Rabi model: lowest level of a sector

A doublet (σz = ±1, σ₊ = σ₋† = |↑⟩⟨↓|) couples to an untruncated oscillator a. In units of a's quantum,
H = a†a + 2.5σz + (a + a†)(σ₊ + σ₋).
Enclose the lowest energy E among the states that H connects to |0,↓⟩ (no quanta).

Bounds are rounded outwards (lower ones down, upper ones up). Gaps, misses and percentage errors come from the printed numbers.

aσ₊ annihilates |0,↓⟩, and a†σ₊ and a†σ₋ alternately generate |0,↓⟩, |1,↑⟩, |2,↓⟩, |3,↑⟩, |4,↓⟩, …. In this chain d(n) = ⟨n|H|n⟩ and β(n) = ⟨n−1|H|n⟩², counting sites from 0.
|2j,↓⟩: d(2j) = 2j − 2.5, β(2j) = 2j.
|2j+1,↑⟩: d(2j+1) = (2j+1) + 2.5 = 2j + 3.5, β(2j+1) = 2j+1.
Thus d = −2.5, 3.5, −0.5, 5.5, 1.5, 7.5, 3.5, 9.5, … and β = 0, 1, 2, 3, 4, 5, 6, 7, ….

For any weight q > 0, a link can lower the energy by at most qψ(n)² + (β/q)ψ(n−1)², by a completed square. So H ≥ diag R, with R(n) = d(n) − q(n) − β(n+1)/q(n+1) and q(0) = 0. The weights q(2j) = 2j and q(2j+1) = 2j+1 give
R(2j) = 2j − 2.5 − 2j − 1 = −3.5,
R(2j+1) = 2j + 3.5 − (2j+1) − 1 = 1.5.
So R = −3.5, 1.5, −3.5, 1.5, −3.5, … and E ≥ R(0) = −3.5.

Now keep sites 0 to 5 exact. For the tail, q(2j) = 0.625(2j) and q(2j+1) = 0.625(2j+1) give
R(2j) = 2j − 2.5 − 0.625(2j) − 1.6 = 0.75j − 4.1,
R(2j+1) = 2j + 3.5 − 0.625(2j+1) − 1.6 = 0.75j + 1.275.
Beyond site 5, R(n) ≥ R(6) = −1.85 ≥ x = −2.6974, so there the pivots of H − x, eliminated inwards by p(n) = d(n) − x − β(n+1)/p(n+1), are at least q(n). From q(6) = 3.75, rounding down:
p(5): 10.1974 − 6/3.75 → 8.5974
p(4): 4.1974 − 5/8.5974 → 3.6158
p(3): 8.1974 − 4/3.6158 → 7.0911
p(2): 2.1974 − 3/7.0911 → 1.7743
p(1): 6.1974 − 2/1.7743 → 5.0701
p(0): 0.1974 − 1/5.0701 → 0.0001
All are positive, so E ≥ −2.6974. The state ψ = (200, −39, 31, −8, 4, −1) has Σψ² = 42563 and Σdψ² = −100000 + 5323.5 − 480.5 + 352 + 24 + 7.5 = −94773.5, and the links subtract 2(7800√1 + 1209√2 + 248√3 + 32√4 + 4√5) ≥ 20024.5, so ⟨H⟩ ≤ (−94773.5 − 20024.5)/42563 ≤ −2.6971.

The coupling lowers the level by S = d(0) − E ≈ 0.197. Each row is a separate certificate, whose pivots keep more digits than the worked ones.
last site kept | lower (pivots) | upper (chain cut there) | gap/S | time
1 | −3.35 (tail) | −2.66 | 3.5 | 2 ms
2 | −2.80 | −2.68 | 0.61 | 3 ms
3 | −2.6980 | −2.6959 | 0.011 | 4 ms
5 | −2.697241 | −2.697203 | 1.9e-4 | 4 ms
6 | −2.6972325 | −2.6972239 | 4.4e-5 | 3 ms
8 | −2.697226684 | −2.697226618 | 3.4e-7 | 3 ms
(tail): set by the least R further out.

The bound −3.5 misses by 407% of S, of which 24% is ⟨R⟩ − R(0) and 76% the dropped squares. Uncertified, ⟨a†a⟩ ≈ 0.0888 and ⟨σz⟩ ≈ −0.924.

Second-order perturbation theory about site 0 gives −2.5 − 1/6 ≈ −2.66667, which is too high by 16% of S. Fourth order adds (1/6²)(1/6 − 2/2) ≈ −0.02315, and the sum, −2.68982, is too high by 3.8% of S. Without the odd links (rotating-wave approximation) the lowest level is the unpaired |0,↓⟩, at −2.5, which is too high by 100% of S.

With the couplings scaled by λ, new round weights, and the miss and S taken from each row's upper bound:
λ | bound from the least R | E | its miss/S
0.25 | −2.5625 | [−2.5106, −2.5105] | 495%
0.5 | −2.7500 | [−2.5433, −2.5432] | 479%
1.5 | −4.750 | [−3.130, −3.129] | 258%
2 | −6.50 | [−4.43, −4.42] | 108%
3 | −11.50 | [−9.18, −9.17] | 35%